Proving the ground-state spin of a seven-site cluster with 11 bonds as a site energy varies

The seven sites have one orbital each, and the 11 bonds are 1–2–…–7, 1–6, 1–7, 2–7, 3–5 and 3–6. The Hamiltonian is H = −t Σ hᵢⱼ + Σ εᵢnᵢ + U Σ nᵢ↑nᵢ↓, where hᵢⱼ = Σσ (c†ᵢσ cⱼσ + h.c.) hops along a bond. Here t = 1 and U = 4, so energies are in units of t. The site energy εᵢ is 2 on site 2, and 0 elsewhere.

Let H(λ) be this Hamiltonian with the energy of site 3 lowered by λ. E(S) is the finite model's lowest energy with eight electrons and total spin S. Which spin is lowest at each point of 2 ≤ λ ≤ 5?

Lower bounds are rounded down, intervals where the spin is proved are rounded inwards, and those that contain a crossing outwards. Percentages come from the printed intervals.

Values on a grid prove nothing in between, but each E is a minimum of functions linear in λ, and so is concave. It therefore lies above the chord through any two lower bounds, between their points, and below the straight line ⟨H(λ)⟩ of any one trial state, whose slope is that state's occupation of the shifted sites, with a minus sign. The lower bounds below come from verified Cholesky factorizations (the numbers of multiplets are 490 for S = 0 and 588 for S = 1; 0.5 s in all), and the lines from the lowest state at each point, rounded upwards.

λ | E(0) ≥ | line above E(0) | E(1) ≥ | line above E(1) | other spins ≥
2 | −2.4487 | 0.9534 − 1.7009λ | −2.5494 | 0.6573 − 1.6032λ | −1.9362
3 | −4.2182 | 1.2538 − 1.8239λ | −4.2333 | 1.0301 − 1.7544λ | −3.5459
3.25 | −4.6767 | 1.3153 − 1.8436λ | −4.6755 | 1.1178 − 1.7825λ | −3.9688
3.5 | −5.1397 | 1.3719 − 1.8604λ | −5.1243 | 1.2003 − 1.8069λ | −4.3988
5 | −7.9833 | 1.6287 − 1.9223λ | −7.9131 | 1.5795 − 1.8985λ | −7.0907

The lines above E(0) from λ = 3.5 and 5 meet at λ ≈ 4.1486, at a height of −6.3462. The nearest rival chord, under E(1), is at −6.3302 there and clears both ends too, so S = 0 on that whole interval. Between λ = 3 and 3.25, the chord under E(0) minus the line 1.0301 − 1.7544λ above E(1) goes from 0.0149 to −0.0050, which gives S = 1 from 3 up to 3.187. Between λ = 3.5 and 3.25, the chord under E(1) minus the line 1.3719 − 1.8604λ above E(0) goes from 0.0152 to −0.0011, which gives S = 0 from 3.5 down to 3.267. The points were chosen one at a time, each near the middle of a long stretch that was still open. Using every interval's chords and the lines from its two ends, they decide this much:

point added | proved | share of the range left open
2 and 5 | S = 1 on (2, 2.41); S = 0 on (4.49, 5) | 69%
3 | S = 1 on (2, 3.11); S = 0 on (4.16, 5) | 35%
3.5 | S = 1 on (2, 3.16); S = 0 on (3.31, 5) | 5.0%
3.25 | S = 1 on (2, 3.223); S = 0 on (3.238, 5) | 0.50%

The triplet and the singlet cross somewhere in 3.223 ≤ λ ≤ 3.238. At λ = 3.25 their lines' slopes are −1.7825 and −1.8436, so raising λ favours the singlet.